# A lower bound from sets of anticommuting Pauli strings: 4 electrons in 3 orbitals of cyanic acid

Cyanic acid (CHNO, SMILES OC#N). It lies in the xy plane. Bond lengths in Å: C–N 1.14. We keep 4 electrons in 3 localized RHF/def2-SVP orbitals, and freeze the other 18. Filled in the mean field: 1 = πz(C–N), 2 = π(C–N). Empty: 3 = π*(C–N).

H = Σ h_pq E_pq + ½ Σ (pq|rs) (E_pq E_rs − δ_qr E_ps), where E_pq = a†_p↑ a_q↑ + a†_p↓ a_q↓. It is defined by these rounded integrals, in units of 10 millihartree, with h_pq = h_qp and (pq|rs) = (qp|rs) = (rs|pq). Any others are zero.
h11 = −202, h22 = −202, h33 = −156, h23 = 10
(11|11) = 55, (11|22) = 50, (11|33) = 50, (22|22) = 54, (22|33) = 53, (33|33) = 56
(12|12) = 2, (13|13) = 2, (23|23) = 15
(11|23) = −4, (22|23) = −3, (33|23) = −2

Proved bounds are rounded outwards, and the gaps between them come from the printed numbers. Means, estimates and other approximate numbers below are rounded one at a time, so a list of them can miss its exact total in the last digit, and one that shows as zero may just be small. The bounds and gains that are used to compare choices come from unrounded coefficients, so a proof with rounded ones can differ from them. Choices that are combined are tuned again together, so their gains do not simply add.

The aim is to bound the lowest energy E with two up and two down electrons from below, mainly by using which terms of H anticommute.

## Pauli strings

Give each spin orbital a qubit, and write a string as its 3 up qubits, a dot and its 3 down qubits. The Jordan–Wigner mapping turns an occupation into (1 − Z)/2, and a hop a†_p a_q + a†_q a_p into (XZ…ZX + YZ…ZY)/2, running from p to q. With fixed numbers of up and down electrons, exchanging X and Y in a half that has an even number of each, as all of ours do, leaves a string's mean unchanged, and so does exchanging the two halves, in a ground state that is even or odd under reversing all spins. So we may add up the coefficients of such equivalent strings, and later use whichever of them is convenient. Then E is the mean, in that ground state, of
−375.25 + 76.5 ZII·III + 80.5 IZI·III + 33.5 IIZ·III + 24 ZZI·III + 24 ZIZ·III + 13.75 ZII·ZII + 25 ZII·IZI + 25 ZII·IIZ + 19 IZZ·III + 13.5 IZI·IZI + 26.5 IZI·IIZ + 14 IIZ·IIZ + 7 IXX·III + 4 ZXX·III + 4 IXX·ZII + 3 IXX·IZI + 2 IXX·IIZ + 2 XXI·XXI + 2 XZX·XZX + 15 IXX·IXX

Each string P has P² = 1, so 1 ± P = (1 ± P)²/2 is a square. Bounding every string by itself gives E ≥ −375.25 − 414.25 = −789.5.

## A trial state

H is small enough to diagonalize numerically, so we use the ground state and its energy to choose a short trial state, allowing up to nine configurations and 36 determinants in all. For an upper bound, mix these configurations, where |220⟩ means a†_1↑ a†_1↓ a†_2↑ a†_2↓ acting on the vacuum, and so on:
φ1 = |220⟩
φ2 = |202⟩
The determinant |220⟩ has the energy −2·202 − 2·202 + 55 + 54 + 4·50 − 2·2 = −503. By the Slater–Condon rules, the lower triangle of ⟨φi|H + 503|φj⟩ is
φ1: 0
φ2: 15, 94
Take ψ = 20 φ1 − 3 φ2. Then ⟨ψ|H + 503|ψ⟩ = −954 and ⟨ψ|ψ⟩ = 409, so E ≤ −503 − 954/409 ≤ −505.33.

## Using the numbers of electrons

A term c P wastes |c| + c ⟨P⟩, which we work out, like the later slacks and sums of squares, from unrounded means. In ψ, the strings with only Z waste about 249.6, because they can't all take their best signs at once, and the others waste 34.6. But the numbers of electrons are fixed, so
M↑ = 1 + ZII·III + IZI·III + IIZ·III
is zero. So we can add ½ (M B + B M) for any B, which is the product M B without the pairs of strings that anticommute. Each string in B adds its coefficient to all its products with a single Z, so it can reduce several of them at once. We can also subtract a product (1 ± P)(1 ± P′) of commuting strings, which is a square, and wastes little if one factor nearly vanishes in ψ. We let B have a constant, each single Z and each hop with a nonzero (pq|rr), and allow every product in which P and P′ are single Z, or are ZZ that share a Z. We expect good multiples to cancel the strings whose signs are wrong for ψ, and to leave large ones with the right sign, as the next step will need those. To find the multiples, we don't use ψ, but look ahead, and tune them for a high bound together with sets of anticommuting strings of any size, with a small penalty on the products. We keep those multiples throughout, though others may suit single strings or pairs better. With multiples that were tuned numerically, together with anticommuting sets, adding
M↑ (−20 − 7.5 ZII·III − 16.5 IZI·III − 2.5 IIZ·III − 12 III·ZII − 13.5 III·IZI − 13 III·IIZ − 4 IXX·III − 3 III·IXX)
and subtracting
1.75(1 + ZII·III)(1 + III·ZII) + (1 − IIZ·III)(1 − III·IIZ)
leaves the constant −424.5 and these strings.

| string | coefficient | mean in ψ |
| --- | --- | --- |
| ZII·III | 33.5 | −1.00 |
| IZI·III | 30.5 | −0.96 |
| ZIZ·III | 14 | −0.96 |
| ZII·IZI | −0.5 | 0.96 |
| IXX·ZII | 1 | 0.00 |
| IXX·IIZ | −1 | 0.00 |
| XXI·XXI | 2 | 0.00 |
| XZX·XZX | 2 | 0.00 |
| IXX·IXX | 15 | −0.29 |

The products waste about 0.1. Now the strings with only Z waste about 2.0 and the others 16.6, and bounding each by itself gives E ≥ −424.5 − 99.5 = −524.

## Pairs of anticommuting strings

Two strings anticommute when the number of places at which they have different letters, neither of them I, is odd. If all the strings in A = Σ c P anticommute with each other, their cross terms cancel and A² = Σ c². So for any r ≥ √(Σ c²), r + A ≥ (r + A)²/2r ≥ 0, and the whole set costs r in place of Σ |c|. We take r to be that root, rounded up. A small term x that joins a large term z then adds only about x²/2z. So we expect a string whose mean is small to do best with a partner that is large and already has the right sign. A large string can be divided among several sets, and it is best divided in proportion to the sizes of its partners.

Searching numerically through the 23 inequivalent pairs for the best bound, and then dropping any that add little, gives these.

| set | r | slack in ψ |
| --- | --- | --- |
| 2.6 ZIZ·III + IXX·ZII | 2.79 | 0.30 |
| 2.6 ZIZ·III − IXX·IIZ | 2.79 | 0.30 |
| 16.7 ZII·III + 2 XXI·XXI | 16.82 | 0.12 |
| 16.8 ZII·III + 2 XZX·YZY | 16.92 | 0.12 |
| 30.5 IZI·III + 11.7 IXX·IXX | 32.67 | 0.08 |
| 8.8 ZIZ·III + 3.3 IXX·IXX | 9.4 | 0.02 |

That leaves, outside any set,
−0.5 ZII·IZI
whose sizes add up to 0.5, with a slack of about 0.02 in ψ.
Hence E ≥ −424.5 − 2.79 − 2.79 − 16.82 − 16.92 − 32.67 − 9.4 − 0.5 = −506.39.

## Larger sets

The same square shows that the means of anticommuting strings obey the uncertainty relation Σ ⟨P⟩² ≤ 1. The bound above, with its best shares, would be reached if each string had the mean −c/r of its set, or ±1 outside any set. A larger set can help only if those means break the relation. Repeat the numerical search, with sets of any size. Its result includes four larger sets. The table has the three with the largest r, and for comparison four random sets, cut to their three largest strings. The last column is what each would add alone to the pairs' bound (computed, not proved).

| source | strings | means that reach the bound | their sum of squares | the same sum in ψ | gain |
| --- | --- | --- | --- | --- | --- |
| the search | ZII·III, XXI·XXI, XZX·YZY | −0.99, −0.12, −0.12 | 1.01 | 1.00 | 0.1 |
| the search | IZI·III, IXX·IIZ, YYI·XXI, IXX·IXX | −0.93, 0.36, −0.12, −0.36 | 1.14 | 1.00 | 0.4 |
| the search | ZIZ·III, IXX·IIZ, YYI·XXI, IXX·IXX | −0.93, 0.36, −0.12, −0.36 | 1.14 | 1.00 | 0.4 |
| random | ZIZ·III, IXX·ZII, XXI·XXI | −0.93, −0.36, −0.12 | 1.01 | 0.91 | 0.0 |
| random | ZII·IZI, ZII·IXX, XZX·YZY | 1.00, −0.36, −0.12 | 1.14 | 0.91 | 0.0 |
| random | IXX·ZII, XXI·YYI, YZY·YZY | −0.36, −0.12, −0.12 | 0.16 | 0.00 | 0.0 |
| random | IIZ·IXX, XZX·YZY, IXX·IXX | 0.36, −0.12, −0.36 | 0.27 | 0.09 | 0.0 |

In full, that search gives these sets.

| set | r | slack in ψ |
| --- | --- | --- |
| 2.8 IZI·III + IXX·ZII + 0.1 XXI·XXI | 2.98 | 0.30 |
| 33.5 ZII·III + 0.8 XXI·XXI + 2 XZX·YZY | 33.57 | 0.07 |
| 27.7 IZI·III − 0.7 IXX·IIZ + 0.7 YYI·XXI + 10 IXX·IXX | 29.47 | 0.06 |
| 14 ZIZ·III − 0.3 IXX·IIZ + 0.4 YYI·XXI + 5 IXX·IXX | 14.88 | 0.03 |

That leaves, outside any set,
−0.5 ZII·IZI
whose sizes add up to 0.5, with a slack of about 0.02 in ψ.
Hence E ≥ −424.5 − 2.98 − 33.57 − 29.47 − 14.88 − 0.5 = −505.9.

## Result

So −505.90 ≤ E ≤ −505.33 is proved for this Hamiltonian. The window is 0.57 wide (about 5.7 millihartree). Diagonalizing in floating point gives E ≈ −505.40, which isn't part of the proof.

# The same method for 4 electrons in 3 orbitals of cyanic acid with its C–N bond stretched to 1.60 Å

Cyanic acid (CHNO, SMILES OC#N), with its C–N bond stretched from 1.14 to 1.60 Å. It lies in the xy plane. We keep 4 electrons in 3 localized RHF/def2-SVP orbitals, and freeze the other 18. Filled in the mean field: 1 = πz(C–N), 2 = π(C–N). Empty: 3 = π*(C–N). Only the repulsion integrals that round to at least 20 millihartree in size are kept, and the mean field of the others is included in h.

H = Σ h_pq E_pq + ½ Σ (pq|rs) (E_pq E_rs − δ_qr E_ps), where E_pq = a†_p↑ a_q↑ + a†_p↓ a_q↓. It is defined by these rounded integrals, in units of 10 millihartree, with h_pq = h_qp and (pq|rs) = (qp|rs) = (rs|pq). Any others are zero.
h11 = −180, h22 = −168, h33 = −153, h23 = 21
(11|11) = 56, (11|22) = 43, (11|33) = 46, (22|22) = 45, (22|33) = 47, (33|33) = 50
(12|12) = 2, (13|13) = 2, (23|23) = 17
(11|23) = −11, (33|23) = −3

The aim is to bound the lowest energy E with two up and two down electrons from below, mainly by using which terms of H anticommute.

## Pauli strings

Give each spin orbital a qubit, and write a string as its 3 up qubits, a dot and its 3 down qubits. With fixed numbers of up and down electrons, exchanging X and Y in a half that has an even number of each, as all of ours do, leaves a string's mean unchanged, and so does exchanging the two halves, in a ground state that is even or odd under reversing all spins. So we may add up the coefficients of such equivalent strings, and later use whichever of them is convenient. Then E is the mean, in that ground state, of
−337.75 + 65 ZII·III + 65 IZI·III + 44.5 IIZ·III + 20.5 ZZI·III + 22 ZIZ·III + 14 ZII·ZII + 21.5 ZII·IZI + 23 ZII·IIZ + 15 IZZ·III + 11.25 IZI·IZI + 23.5 IZI·IIZ + 12.5 IIZ·IIZ + 17 IXX·III + 11 ZXX·III + 11 IXX·ZII + 3 IXX·IIZ + 2 XXI·XXI + 2 XZX·XZX + 17 IXX·IXX

Bounding every string by itself gives E ≥ −337.75 − 400.75 = −738.5.

## A trial state

H is small enough to diagonalize numerically, so we use the ground state and its energy to choose a short trial state, allowing up to nine configurations and 36 determinants in all. For an upper bound, mix these configurations, where |220⟩ means a†_1↑ a†_1↓ a†_2↑ a†_2↓ acting on the vacuum, and so on:
φ1 = |220⟩
φ2 = |202⟩
The determinant |220⟩ has the energy −2·180 − 2·168 + 56 + 45 + 4·43 − 2·2 = −427. By the Slater–Condon rules, the lower triangle of ⟨φi|H + 427|φj⟩ is
φ1: 0
φ2: 17, 47
Take ψ = 10 φ1 − 3 φ2. Then ⟨ψ|H + 427|ψ⟩ = −597 and ⟨ψ|ψ⟩ = 109, so E ≤ −427 − 597/109 ≤ −432.47.

## Using the numbers of electrons

A term c P wastes |c| + c ⟨P⟩, which we work out, like the later slacks and sums of squares, from unrounded means. In ψ, the strings with only Z waste about 252.4, and the others waste 53.6. But the numbers of electrons are fixed, so
M↑ = 1 + ZII·III + IZI·III + IIZ·III
is zero. So we can add ½ (M B + B M) for any B, which is the product M B without the pairs of strings that anticommute. With multiples that were tuned numerically, together with anticommuting sets, adding
M↑ (−30.25 − 15.5 ZII·III − 7 IZI·III − 5 IIZ·III − 11.25 III·ZII − 11.25 III·IZI − 11.75 III·IIZ − 11 IXX·III − 6 III·IXX)
and subtracting
2.75(1 + ZII·III)(1 + III·ZII) + 0.25(1 − IIZ·III)(1 − III·IIZ) + 0.5(1 + IZZ·III)(1 + IZI·IIZ)
leaves the constant −399 and these strings.

| string | coefficient | mean in ψ |
| --- | --- | --- |
| ZII·III | 2.5 | −1.00 |
| IZI·III | 16.5 | −0.83 |
| IIZ·III | −2 | 0.83 |
| ZZI·III | −2 | 0.83 |
| ZIZ·III | 1.5 | −0.83 |
| ZII·IZI | −1 | 0.83 |
| IZZ·III | 2.5 | −1.00 |
| IXX·ZII | 5 | 0.00 |
| IXX·IZI | −6 | 0.00 |
| IXX·IIZ | −3 | 0.00 |
| XXI·XXI | 2 | 0.00 |
| XZX·XZX | 2 | 0.00 |
| IXX·IXX | 17 | −0.55 |

The products waste about 0.1. Now the strings with only Z waste about 3.8 and the others 25.6, and bounding each by itself gives E ≥ −399 − 63 = −462.

## Pairs of anticommuting strings

Searching numerically through the 42 inequivalent pairs for the best bound, and then dropping any that add little, gives these.

| set | r | slack in ψ |
| --- | --- | --- |
| 0.5 IZI·III + 0.5 IXX·ZII | 0.71 | 0.29 |
| 4.5 IZI·III − 4.5 IXX·IZI | 6.37 | 2.61 |
| 1.5 IXX·ZII − 1.5 IZI·IXX | 2.13 | 2.13 |
| 3 IXX·ZII − 3 IIZ·IXX | 4.25 | 4.25 |
| 2.5 IZZ·III + 2 XXI·XXI | 3.21 | 0.71 |
| 2.5 ZII·III + 2 XZX·YZY | 3.21 | 0.71 |
| 11.5 IZI·III + 11.5 IXX·IYY | 16.27 | 0.34 |
| −2 IIZ·III + 2 IXX·IYY | 2.83 | 0.06 |
| −2 ZZI·III + 2 IXX·IYY | 2.83 | 0.06 |
| 1.5 ZIZ·III + 1.5 IXX·IYY | 2.13 | 0.05 |

That leaves, outside any set,
−ZII·IZI
whose sizes add up to 1, with a slack of about 0.17 in ψ.
Hence E ≥ −399 − 0.71 − 6.37 − 2.13 − 4.25 − 3.21 − 3.21 − 16.27 − 2.83 − 2.83 − 2.13 − 1 = −443.94.

## Larger sets

Repeat the numerical search, with sets of any size. Its result includes seven larger sets. The table has the three with the largest r, and for comparison four random sets, cut to their three largest strings. The last column is what each would add alone to the pairs' bound (computed, not proved).

| source | strings | means that reach the bound | their sum of squares | the same sum in ψ | gain |
| --- | --- | --- | --- | --- | --- |
| the search | IZI·III, IXX·IZI, XXI·XXI, IXX·IYY | −0.71, 0.71, −0.62, −0.71 | 1.89 | 1.00 | 3.9 |
| the search | ZZI·III, IXX·IIZ, YZY·XZX, IXX·IXX | 0.71, 0.71, −0.62, −0.71 | 1.89 | 1.00 | 1.4 |
| the search | IIZ·III, IXX·ZII, YZY·XZX | 0.71, −0.71, −0.62 | 1.39 | 0.70 | 0.3 |
| random | IZI·III, IXX·ZII, XXI·XXI | −0.71, −0.71, −0.62 | 1.39 | 0.70 | 0.3 |
| random | ZZI·III, IXX·ZII, YZY·XZX | 0.71, −0.71, −0.62 | 1.39 | 0.70 | 0.3 |
| random | ZIZ·III, IXX·ZII, XXI·XXI | −0.71, −0.71, −0.62 | 1.39 | 0.70 | 0.3 |
| random | IXX·ZII, IZI·IXX, XXI·XXI | −0.71, 0.71, −0.62 | 1.39 | 0.00 | 0.3 |

In full, that search gives these sets.

| set | r | slack in ψ |
| --- | --- | --- |
| 1.5 IZI·III + 1.5 IXX·ZII + 0.2 XXI·XXI | 2.14 | 0.89 |
| 1.5 ZIZ·III + 1.5 IXX·ZII + 0.2 XXI·XXI | 2.14 | 0.89 |
| 2.5 IZZ·III + 0.2 XXI·XXI + 0.5 XZX·YZY | 2.56 | 0.06 |
| −2 IIZ·III + 2 IXX·ZII + 0.5 YZY·XZX | 2.88 | 1.21 |
| −ZII·IZI − IIZ·IXX + 0.3 XZX·YZY + 1.2 IXX·IXX | 1.88 | 0.38 |
| −2 ZZI·III − 2 IXX·IIZ + 0.7 YZY·XZX + 2.4 IXX·IXX | 3.78 | 0.79 |
| 15 IZI·III − 6 IXX·IZI + 1.4 XXI·XXI + 13.4 IXX·IYY | 21.04 | 1.14 |

That leaves, outside any set,
2.5 ZII·III
whose sizes add up to 2.5, with a slack of about 0.00 in ψ.
Hence E ≥ −399 − 2.14 − 2.14 − 2.56 − 2.88 − 1.88 − 3.78 − 21.04 − 2.5 = −437.92.

## Result

So −437.92 ≤ E ≤ −432.47 is proved for this Hamiltonian. The window is 5.45 wide (about 55 millihartree). Diagonalizing in floating point gives E ≈ −432.55, which isn't part of the proof.

# The same method for one C–N π bond and one lone pair of cyanic acid with its C–N bond stretched to 2.30 Å

Cyanic acid (CHNO, SMILES OC#N), with its C–N bond stretched from 1.14 to 2.30 Å. It lies in the xy plane. We keep 4 electrons in 3 localized RHF/def2-SVP orbitals, and freeze the other 18. Filled in the mean field: 1 = pz(N), 2 = π(C–N). Empty: 3 = π*(C–N). Only the repulsion integrals that round to at least 20 millihartree in size are kept, and the mean field of the others is included in h.

H = Σ h_pq E_pq + ½ Σ (pq|rs) (E_pq E_rs − δ_qr E_ps), where E_pq = a†_p↑ a_q↑ + a†_p↓ a_q↓. It is defined by these rounded integrals, in units of 10 millihartree, with h_pq = h_qp and (pq|rs) = (qp|rs) = (rs|pq). Any others are zero.
h11 = −189, h22 = −157, h33 = −132, h23 = 41
(11|11) = 66, (11|22) = 44, (11|33) = 36, (22|22) = 42, (22|33) = 40, (33|33) = 45
(12|12) = 2, (23|23) = 18
(11|23) = −18, (22|23) = −7, (33|23) = 3
(12|13) = −2

The aim is to bound the lowest energy E with two up and two down electrons from below, mainly by using which terms of H anticommute.

## Pauli strings

Give each spin orbital a qubit, and write a string as its 3 up qubits, a dot and its 3 down qubits. With fixed numbers of up and down electrons, exchanging X and Y in a half that has an even number of each, as all of ours do, leaves a string's mean unchanged, and so does exchanging the two halves, in a ground state that is even or odd under reversing all spins. So we may add up the coefficients of such equivalent strings, and later use whichever of them is convenient. Then E is the mean, in that ground state, of
−329.75 + 77 ZII·III + 62 IZI·III + 42.5 IIZ·III + 21 ZZI·III + 18 ZIZ·III + 16.5 ZII·ZII + 22 ZII·IZI + 18 ZII·IIZ + 11 IZZ·III + 10.5 IZI·IZI + 20 IZI·IIZ + 11.25 IIZ·IIZ + 44 IXX·III + 16 ZXX·III + 18 IXX·ZII + 7 IXX·IZI − 3 IXX·IIZ + 2 XXI·XXI − 4 XXI·XZX + 18 IXX·IXX

Bounding every string by itself gives E ≥ −329.75 − 441.75 = −771.5.

## A trial state

H is small enough to diagonalize numerically, so we use the ground state and its energy to choose a short trial state, allowing up to nine configurations and 36 determinants in all. For an upper bound, mix these configurations, where |↑2↓⟩ means a†_1↑ a†_2↑ a†_2↓ a†_3↓ acting on the vacuum, and so on:
φ1 = |↑2↓⟩ − |↓2↑⟩
φ2 = |↑↓2⟩ − |↓↑2⟩
The determinant |↑2↓⟩ has the energy −189 − 2·157 − 132 + 42 + 2·44 + 36 + 2·40 − 2 − 18 = −409. By the Slater–Condon rules, the lower triangle of ⟨φi|H + 409|φj⟩ is
φ1: 0
φ2: −46, 48
Take ψ = 10 φ1 + 6 φ2. Then ⟨ψ|H + 409|ψ⟩ = −3792 and ⟨ψ|ψ⟩ = 272, so E ≤ −409 − 3792/272 ≤ −422.94.

## Using the numbers of electrons

A term c P wastes |c| + c ⟨P⟩, which we work out, like the later slacks and sums of squares, from unrounded means. In ψ, the strings with only Z waste about 256.3, and the others waste 92.2. But the numbers of electrons are fixed, so
M↑ = 1 + ZII·III + IZI·III + IIZ·III
is zero. So we can add ½ (M B + B M) for any B, which is the product M B without the pairs of strings that anticommute. With multiples that were tuned numerically, together with anticommuting sets, adding
M↑ (−35.75 − 14.5 ZII·III − 6.5 IZI·III − 0.25 IIZ·III − 11.5 III·ZII − 10.5 III·IZI − 6.5 III·IIZ − 16 IXX·III − 18 III·IXX)
and subtracting
5(1 + ZII·III)(1 + III·ZII) + 3(1 + IZZ·III)(1 + IZI·IIZ)
leaves the constant −394.75 and these strings.

| string | coefficient | mean in ψ |
| --- | --- | --- |
| ZII·III | 5.25 | 0.00 |
| IZI·III | 9.25 | −0.74 |
| ZIZ·III | 3.25 | −0.74 |
| IZZ·III | 1.25 | 0.00 |
| IIZ·IIZ | 1.75 | −0.47 |
| IXX·III | 10 | −0.44 |
| IXX·IZI | −11 | 0.44 |
| IXX·IIZ | −21 | 0.44 |
| XXI·XXI | 2 | 0.26 |
| XXI·XZX | −4 | 0.44 |
| IXX·IXX | 18 | 0.00 |

The products waste about 1.6. Now the strings with only Z waste about 10.7 and the others 46.2, and bounding each by itself gives E ≥ −394.75 − 86.75 = −481.5.

## Pairs of anticommuting strings

Searching numerically through the 34 inequivalent pairs for the best bound, and then dropping any that add little, gives these.

| set | r | slack in ψ |
| --- | --- | --- |
| 5.15 IZI·III + 5.1 IXX·III | 7.25 | 1.21 |
| 4.1 IZI·III − 4.1 IXX·IIZ | 5.8 | 0.98 |
| 3.25 ZIZ·III − 3.3 IXX·IIZ | 4.64 | 0.79 |
| 1.75 IIZ·IIZ − 1.8 IZI·IXX | 2.52 | 0.90 |
| 4.9 IXX·III − 4.9 IIZ·IXX | 6.93 | 2.61 |
| 1.7 ZII·III + 2 XXI·XXI | 2.63 | 3.16 |
| 3.55 ZII·III − 4 XXI·XZX | 5.35 | 3.59 |
| −8.7 IXX·IIZ + 8.7 IXX·IXX | 12.31 | 8.47 |
| −9.2 IXX·IZI + 9.3 IXX·IYY | 13.09 | 9.03 |

That leaves, outside any set,
1.25 IZZ·III
whose sizes add up to 1.25, with a slack of about 1.25 in ψ.
Hence E ≥ −394.75 − 7.25 − 5.8 − 4.64 − 2.52 − 6.93 − 2.63 − 5.35 − 12.31 − 13.09 − 1.25 = −456.52.

## Larger sets

Repeat the numerical search, with sets of any size. Its result includes three larger sets. The table has those, and for comparison four random sets, cut to their three largest strings. The last column is what each would add alone to the pairs' bound (computed, not proved).

| source | strings | means that reach the bound | their sum of squares | the same sum in ψ | gain |
| --- | --- | --- | --- | --- | --- |
| the search | IZI·III, IXX·IIZ, YYI·XXI, XXI·XZX, IXX·IXX | −0.71, 0.71, −0.75, 0.75, −0.71 | 2.63 | 1.00 | 6.0 |
| the search | ZIZ·III, IXX·IZI, XXI·XXI, YYI·XZX, IXX·IYY | −0.71, 0.71, −0.75, 0.75, −0.71 | 2.63 | 1.00 | 4.1 |
| the search | IIZ·IIZ, IXX·III, IIZ·IXX, YYI·XZX, XZX·XXI | −0.71, −0.71, 0.71, 0.75, 0.75 | 2.63 | 1.00 | 3.0 |
| random | ZIZ·III, IXX·III, YYI·XZX | −0.71, −0.71, 0.75 | 1.57 | 0.93 | 1.1 |
| random | IXX·III, IIZ·IXX, YYI·YYI | −0.71, 0.71, −0.75 | 1.57 | 0.46 | 1.1 |
| random | IXX·IZI, YZY·XXI, IXX·IYY | 0.71, 0.75, −0.71 | 1.57 | 0.39 | 1.8 |
| random | IXX·IIZ, XZX·XXI, IXX·IXX | 0.71, 0.75, −0.71 | 1.57 | 0.39 | 1.8 |

In full, that search gives these sets.

| set | r | slack in ψ |
| --- | --- | --- |
| 1.75 IIZ·IIZ + 10 IXX·III − 8.9 IIZ·IXX − 0.9 YYI·XZX − 0.9 XZX·XXI | 13.57 | 3.61 |
| 9.25 IZI·III − 12.1 IXX·IIZ + 1.1 YYI·XXI − 1.3 XXI·XZX + 10.3 IXX·IXX | 18.47 | 6.05 |
| 3.25 ZIZ·III − 11 IXX·IZI + 0.9 XXI·XXI − 0.9 YYI·XZX + 7.7 IXX·IYY | 13.88 | 6.48 |

That leaves, outside any set,
5.25 ZII·III + 1.25 IZZ·III
whose sizes add up to 6.5, with a slack of about 6.50 in ψ.
Hence E ≥ −394.75 − 13.57 − 18.47 − 13.88 − 6.5 = −447.17.

## Result

So −447.17 ≤ E ≤ −422.94 is proved for this Hamiltonian. The window is 24.23 wide (about 242 millihartree). Diagonalizing in floating point gives E ≈ −422.94, which isn't part of the proof.